Forces and potentials from energy bounds for ¹Σg⁺, ³Σu⁺ and ¹Σu⁺ in C₃¹⁶⁺ (line, R = 0.5 bohr)

Two electrons move in the continuum around fixed nuclei: C(1), C(2) and C(3) lie on a line in that order, with spacing R, where R = 0.5. In atomic units Ĥ = h₁ + h₂ + 1/r₁₂, with h = −∇²/2 − 6/r_C(1) − 6/r_C(2) − 6/r_C(3). Energies omit the nuclear repulsion, 2·36/0.5 + 36/1 = 180. The point group is D∞h, of whose rotations about the z axis only multiples of 45° are used to sort the states. In each of the sectors ¹Σg⁺ (totally symmetric), ³Σu⁺ (transforming like z) and ¹Σu⁺, the levels are E₀ ≤ E₁ ≤ …, with each multiplet counted once. What does an enclosure of E₀ prove about the exact state?

Bounds are rounded outwards (lower ones and ρ down, upper ones up), and the factor 2λ + 2c − s is rounded up. Relative widths come from the printed numbers.

Certified lower bounds on the levels of h include −43.098 (1σg), −36.055 (1σu), −31.279 (2σg) and −15.621 (2σu). Their sums bound the levels of Ĥ, as the repulsion is positive. Bazley's projection, 1/r₁₂ ≥ (Q r₁₂ Q)⁻¹ with Q spanned by the pairs of 37 orbitals, restores part of it:

sector | some low configurations without repulsion | Bazley's E₀ ≥ | Bazley's E₁ ≥
¹Σg⁺ | (1σg)² −86.196, 1σg 2σg −74.377, (1σu)² −72.110 | −83.274 | −71.975
³Σu⁺ | 1σg 1σu −79.153, 1σu 2σg −67.334, 1σg 2σu −58.719 | −77.501 | −65.982
¹Σu⁺ | 1σg 1σu −79.153, 1σu 2σg −67.334, 1σg 2σu −58.719 | −76.698 | −64.442

A normalized ψ of K correlated Gaussians has λ = ⟨Ĥ⟩ and r = (Ĥ − λ)ψ. Even with half its kinetic energy, h is certified to stay above −65. So with T the electrons' kinetic energy and any s > 0, Ĥ + c ≥ (T + s)/2 for c = 130 + s/2. Given ρ ≤ E₁ and μ ≥ ⟨r|(Ĥ + c)⁻¹|r⟩, the weighted Temple inequality bounds λ − E₀ by ε = μ(ρ + c)/(ρ − λ). Where Bazley's bound on E₀ is closer, ε is the distance to that. The part χ of ψ orthogonal to the exact state lies above ρ and has ⟨χ|Ĥ − E₀|χ⟩ ≤ ε, so ‖χ‖² ≤ b = ε/(ρ − λ) and ⟨χ|T|χ⟩ ≤ τ = 2ε + (2λ + 2c − s)b. By hydrogen's inequality ⟨χ|1/r|χ⟩ ≤ ‖χ‖‖∇χ‖, its 1/r₁₂ is at most √(bτ), and its Σ1/r over both electrons twice that. For an operator A ≥ 0, √⟨A⟩ obeys the triangle inequality, so the exact mean lies between the two values (√⟨ψ|A|ψ⟩ ± √⟨χ|A|χ⟩)², once the larger is divided by 1 − b. Each step is rounded outwards, with μ covering the rounding of λ, and each ± has one more unit in its last digit for the rounding of the root before it.

¹Σg⁺ has ρ = −71.98, s = 20 and c = 140. Some smaller bases give:

K | λ | μ | ε | b | τ | √(T in ψ) ± √τ | exact T
32 | −83.009 | 0.0197 | 0.122 | 0.0111 | 1.29 | 5.77 ± 1.15 | [21, 49]
64 | −83.0163 | 0.00170 | 0.0105 | 0.000952 | 0.111 | 5.770 ± 0.335 | [29.5, 37.4]
128 | −83.016850 | 0.000107 | 0.000660 | 5.98×10⁻⁵ | 0.00694 | 5.7700 ± 0.0835 | [32.3, 34.3]

At K = 256 (77 s), λ = −83.0168817 and μ = 1.21×10⁻⁵. Rounding up, ε = 0.0000746, b = 0.0000746/11.0368817 = 6.76×10⁻⁶, τ = 2·0.0000746 + 93.97·6.76×10⁻⁶ = 0.000785 and √(bτ) = 7.29×10⁻⁵.

A | mean in ψ | its root ± √(bound in χ) | exact mean | relative width
T | 33.29302 | 5.7700 ± 0.0282 | [32.96, 33.62] | 2.0%
1/r₁₂ | 2.989926 | 1.72914 ± 0.00855 | [2.960, 3.020] | 2.0%
Σ1/r_C(1) | 4.91643 | 2.2173 ± 0.0122 | [4.86, 4.98] | 2.4%
Σ1/r_C(2) | 10.05044 | 3.1702 ± 0.0122 | [9.97, 10.13] | 1.6%

³Σu⁺ has ρ = −65.99, s = 20 and c = 140. Some smaller bases give:

K | λ | μ | ε | b | τ | √(T in ψ) ± √τ | exact T
32 | −77.4398 | 0.0116 | 0.0612 | 0.00535 | 0.685 | 6.140 ± 0.829 | [28, 49]
64 | −77.44392 | 0.00103 | 0.00666 | 0.000582 | 0.0745 | 6.141 ± 0.274 | [34.4, 41.2]
128 | −77.444288 | 7.73×10⁻⁵ | 0.000500 | 4.37×10⁻⁵ | 0.00560 | 6.1411 ± 0.0750 | [36.7, 38.7]

At K = 256 (79 s), λ = −77.4443127 and μ = 1.18×10⁻⁵. Rounding up, ε = 0.0000763, b = 0.0000763/11.4543127 = 6.67×10⁻⁶, τ = 2·0.0000763 + 105.12·6.67×10⁻⁶ = 0.000854 and √(bτ) = 7.55×10⁻⁵.

A | mean in ψ | its root ± √(bound in χ) | exact mean | relative width
T | 37.71259 | 6.1411 ± 0.0294 | [37.35, 38.08] | 1.9%
1/r₁₂ | 1.659168 | 1.28809 ± 0.00870 | [1.636, 1.682] | 2.8%
Σ1/r_C(1) | 6.06330 | 2.4624 ± 0.0124 | [6.00, 6.13] | 2.1%
Σ1/r_C(2) | 7.34275 | 2.7098 ± 0.0124 | [7.27, 7.42] | 2.0%

¹Σu⁺ has ρ = −64.45, s = 20 and c = 140. Some smaller bases give:

K | λ | μ | ε | b | τ | √(T in ψ) ± √τ | exact T
32 | −76.4549 | 0.0151 | 0.0951 | 0.00793 | 1.04 | 6.18 ± 1.03 | [26, 53]
64 | −76.46036 | 0.00157 | 0.00988 | 0.000823 | 0.108 | 6.179 ± 0.330 | [34.2, 42.5]
128 | −76.460879 | 0.000106 | 0.000667 | 5.56×10⁻⁵ | 0.00729 | 6.1789 ± 0.0855 | [37.1, 39.3]

At K = 256 (72 s), λ = −76.4609099 and μ = 1.45×10⁻⁵. Rounding up, ε = 0.0000913, b = 0.0000913/12.0109099 = 7.61×10⁻⁶, τ = 2·0.0000913 + 107.08·7.61×10⁻⁶ = 0.000998 and √(bτ) = 8.72×10⁻⁵.

A | mean in ψ | its root ± √(bound in χ) | exact mean | relative width
T | 38.17832 | 6.1789 ± 0.0317 | [37.78, 38.58] | 2.1%
1/r₁₂ | 2.564717 | 1.60147 ± 0.00935 | [2.534, 2.595] | 2.4%
Σ1/r_C(1) | 5.88763 | 2.4264 ± 0.0134 | [5.82, 5.96] | 2.4%
Σ1/r_C(2) | 7.75873 | 2.7854 ± 0.0134 | [7.68, 7.84] | 2.1%

The total energy E is E₀ ∈ [λ − ε, λ] plus the centres' own 180. The virial theorem gives the force on a uniform stretch, −R dE/dR = E + ⟨T⟩:

state | E | E + ⟨T⟩ | dE/dR | the frame tends to
¹Σg⁺ | [96.9830, 96.9832] | [129.9430, 130.6032] | [−261.3, −259.8] | expand
³Σu⁺ | [102.5556, 102.5557] | [139.9056, 140.6357] | [−281.3, −279.8] | expand
¹Σu⁺ | [103.5389, 103.5391] | [141.3189, 142.1191] | [−284.3, −282.6] | expand

The exact means are ordered (with overlapping ones in braces) as follows.
T: ¹Σg⁺ < {³Σu⁺, ¹Σu⁺}
1/r₁₂: ³Σu⁺ < ¹Σu⁺ < ¹Σg⁺
Σ1/r_C(1): ¹Σg⁺ < ¹Σu⁺ < ³Σu⁺
Σ1/r_C(2): ³Σu⁺ < ¹Σu⁺ < ¹Σg⁺